Frustrating spins 1/2 on a pair of butterflies linked at the bodies

All 8 sites have spin s = 1/2. H = Σ J Sᵢ·Sⱼ over 12 bonds:
J = 2 on 1–2, 1–3, 1–4, 5–6, 6–7, 6–8
J = 1 on 1–5, 2–6
J = x on 2–3, 2–4, 5–7, 5–8
As x rises from 0, bound the first point x* at which the ground state's total spin changes.

Bounds are rounded outwards (lower ones down, upper ones up), and the intercepts and slopes of the states' lines are rounded up. Percentages come from the printed bounds.

Write H = A + xB. For x ≤ 0, Lieb–Mattis applies to the sublattices {1,6} and {2,3,4,5,7,8}, of spins 2×1/2 = 1 and 6×1/2 = 3, so S = 2. Let E be the lowest energy with S = 2, and F that of the other 4 sectors. Certified diagonalization (<0.1 s) gives, at x = 0:
S | multiplets | energy ≥ | slope ⟨B⟩ ≤
0 | 14 | −4.620 | 0.978
1 | 28 | −4.953 | 0.841
2 | 20 | −5.332 | 0.986
3 | 7 | −1.233 | 0.972
4 | 1 | 3.499 | 1.001

Split B into solvable pieces, with S(…) summing spins:
  S₂·S(3,4) ≥ −(1/2)×(1 + 1) = −1; likewise S₅·S(7,8)
So B ≥ −2×1 = −2. By Weyl, F ≥ −4.953 − 2x while E's state at x = 0 gives E ≤ −5.331 + 0.986x, so x* ≥ 0.378/2.986 ≥ 0.126.

E and F are concave, so they lie above their chords and below their states' lines ⟨A⟩ + x⟨B⟩. The spin holds while one of E's lines is under F's chords, and has changed once one of F's lines is under E's chords. A coarse scan first finds the spin changed at x = 1, so start there.
x = 1: E ≥ −4.353 with line −5.322 + 0.97x, and F ≥ −5.19 (S = 0) with line −3.306 − 1.882x.
  −5.331 + 0.986x minus F's chord is −0.378 at 0 and 0.845 at 1, so x* ≥ 1×0.378/1.223 ≥ 0.30.
  −3.306 − 1.882x minus E's chord is 2.026 at 0 and −0.835 at 1, so x* ≤ 1×2.026/2.861 ≤ 0.71.
x = 0.5: E ≥ −4.841 with line −5.33 + 0.98x, and F ≥ −4.651 (S = 1) with line −4.758 + 0.217x.
  [0, 0.5] is safe: at worst, at 0.5, −4.840 < −4.651.
  −5.33 + 0.98x minus F's chord is −0.189 at 0.5 and 0.84 at 1, so x* ≥ 0.5 + 0.5×0.189/1.029 ≥ 0.59.
x = 0.8: E ≥ −4.548 with line −5.326 + 0.975x, and F ≥ −4.817 (S = 0) with line −3.345 − 1.839x.
  −5.33 + 0.98x minus F's chord is −0.189 at 0.5 and 0.271 at 0.8, so x* ≥ 0.5 + 0.3×0.189/0.46 ≥ 0.623.
  −3.345 − 1.839x minus E's chord is 0.5765 at 0.5 and −0.2682 at 0.8, so x* ≤ 0.5 + 0.3×0.5765/0.8447 ≤ 0.705.
x = 0.65: E ≥ −4.694 with line −5.328 + 0.978x, and F ≥ −4.64 (S = 1) with line −4.596 − 0.067x.
  [0.5, 0.65] is safe: at worst, at 0.65, −4.693 < −4.640.
  −5.33 + 0.98x minus F's chord is −0.053 at 0.65 and 0.271 at 0.8, so x* ≥ 0.65 + 0.15×0.053/0.324 ≥ 0.674.
  −4.596 − 0.067x minus E's chord is 0.05445 at 0.65 and −0.1016 at 0.8, so x* ≤ 0.65 + 0.15×0.05445/0.15605 ≤ 0.703.
x = 0.72: E ≥ −4.6252 with line −5.3278 + 0.976x, and F ≥ −4.6709 (S = 0) with line −3.3664 − 1.8116x.
  −5.3278 + 0.976x minus F's chord is −0.0534 at 0.65 and 0.04582 at 0.72, so x* ≥ 0.65 + 0.07×0.0534/0.09922 ≥ 0.687.
  −4.596 − 0.067x minus E's chord is 0.05445 at 0.65 and −0.01904 at 0.72, so x* ≤ 0.65 + 0.07×0.05445/0.07349 ≤ 0.702.
x = 0.695: E ≥ −4.6496 with line −5.3281 + 0.9765x, and F ≥ −4.6444 (S = 1) with line −4.5495 − 0.1364x.
  [0.65, 0.695] is safe: at worst, at 0.695, −4.649 < −4.645.
  −5.3278 + 0.976x minus F's chord is −0.00508 at 0.695 and 0.04582 at 0.72, so x* ≥ 0.695 + 0.025×0.00508/0.0509 ≥ 0.6974.
  −4.5495 − 0.1364x minus E's chord is 0.005302 at 0.695 and −0.022508 at 0.72, so x* ≤ 0.695 + 0.025×0.005302/0.02781 ≤ 0.6998.
x = 0.701: E ≥ −4.6437 with line −5.328 + 0.9764x, and F ≥ −4.6452 (S = 1) with line −4.5435 − 0.1449x.
  −5.3278 + 0.976x minus F's chord is −0.00508 at 0.695 and 0.001576 at 0.701, so x* ≥ 0.695 + 0.006×0.00508/0.006656 ≥ 0.6995.

So 0.6995 ≤ x* ≤ 0.6998. The width is 0.043% of the lower end, and Weyl's bound reached 18% of that end. To first order in x, S = 1 would cross at (−4.953 + 5.332)/(0.986 − 0.841) ≈ 2.61. Classical spins start to cant near 0.667. Further diagonalization finds a ground state with S = 1 at x = 0.702; S = 0 at x = 1, 1.5, 2, 3, 5 and 10.